Is there a gap in a qutrit chain with the moves 01 ↔ 21 and 11 ↔ 20?

Each site of an infinite chain has the states |0⟩, |1⟩, |2⟩, and H = Σhᵢ, where hᵢ acts on 2 consecutive sites as P₁ + P₂, with orthogonal projectors on
P₁: |01⟩ − 3|21⟩
P₂: 2|11⟩ − |20⟩
Bound Δ, the infimum of the positive spectrum over all finite defects and domain walls between zero-energy states.

All bounds are rounded outwards (lower ones down, upper ones up). The percentage width comes from the printed bounds.

Up to period 3, the repeating patterns on which no term acts are 0 and 2.

Upper bounds. H maps a finite defect in such patterns only to other shapes and positions of it, and any positive level among these is at least Δ. A search of hundreds of defects for low levels gave these examples:
- …000 1 000… and …000 21 000… form a closed class, which stays in place. On it 10H = [[1,−3], [−3,9]]. Here there is 1 zero mode, and the next level is 1.
- …000 2 000…, …000 11 000…, …000 211 000… and …000 22 000… form a closed class, which stays in place. On it 10H = [[2,−4,0,0], [−4,9,−3,0], [0,−3,17,−4], [0,0,−4,2]]. Here there is 1 zero mode, and the next level is (5 − 2√5)/5 ≤ 0.1056.
- …000 112 000… belongs to a closed class of 16 shapes, which stays in place. Here there is 1 zero mode, and the next level is at most 0.07569.
- …222 000… reaches more than 1000 shapes. Keeping 3, 10, 40, 200, 1000 of them, always adding the narrowest neighbour (widths up to 3, 4, 6, 9, 11), and minimizing ⟨H²⟩/⟨H⟩, which ignores zero modes, gives Δ ≤ 0.110, 0.0835, 0.0696, 0.0629, 0.0606.

On 3 sites, h₁+h₂ splits the strings on which it acts into connected classes:
001 021 (and 5 more with this spectrum): [[1,−3], [−3,9]]/10, eigenvalues 0, 1
011 020 211 220: [[9,−4,−3,0], [−4,2,0,0], [−3,0,17,−4], [0,0,−4,2]]/10, characteristic polynomial x(x − 1)(5x² − 10x + 1), eigenvalues 0, (5 − 2√5)/5, 1, (5 + 2√5)/5
111 120 201 221: [[16,−4,−4,0], [−4,2,0,0], [−4,0,3,−3], [0,0,−3,9]]/10, characteristic polynomial x(x − 1)(50x² − 100x + 17), eigenvalues 0, (10 − √66)/10, 1, (10 + √66)/10

Lower bounds. Let εₘ be the least nonzero level of m consecutive terms with open ends. Terms more than 1 apart commute, so their products are ≥ 0, and ‖h‖ ≤ 1. Squaring the block and adding its translates, as Knabe did, then gives Δ ≥ (mεₘ − 1)/(m − 1), which no length below makes positive. More flexibly, a semidefinite program makes Σᵢⱼhᵢhⱼ/(m − |i − j|) − γΣhᵢ/m + Y⊗1 − 1⊗Y ≥ 0 on the block, where Y acts on the excited states of m − 1 terms, within each class of strings that they connect. Over all translates Y cancels and only distant products are missing, so H² ≥ γH and Δ ≥ γ.
m | largest matrix | εₘ ≥ | in the class of | unknowns in Y | γ | seconds
2 | 4 | 0.1055 | 011 | 2 | fails (≈ −0.63) | 0.02
3 | 8 | 0.1001 | 1111 | 18 | fails (≈ −0.050) | 0.03
4 | 16 | 0.0756 | 01111 | 116 | 0.0374 | 0.3
5 | 32 | 0.0739 | 111111 | 660 | 0.0413 | 0.9
6 | 64 | 0.0662 | 0111111 | 3542 | 0.0430 | 13
7 | 128 | 0.0643 | 11111111 | – | not run | 0.4
8 | 256 | 0.0595 | 111111111 | – | not run | 1

What mattered at m = 5. Each version of that inequality is limited by a worst block state (uncertified), whose products at distance 0, 1, … add up to about the best γ, in units of its energy. With Y = 0 it has <1, 12, 18, 37, 33% of its energy on successive terms, whereas Y forces equal shares.
version | % of its energy in the leading parts of h | products by distance | γ
Y = 0 | P₂: 52, P₁: 48 | 1.000, −1.190, 0.050, 0.001, ≈0 | none
no products beyond distance 1 | P₂: 80, P₁: 20 | 1.000, −1.223 | none
full | P₂: 87, P₁: 13 | 1.0000, −1.0869, 0.1266, 0.0015, 0.0002 | 0.0413

So 0.0430 ≤ Δ ≤ 0.0606, a width of 29% of the upper bound.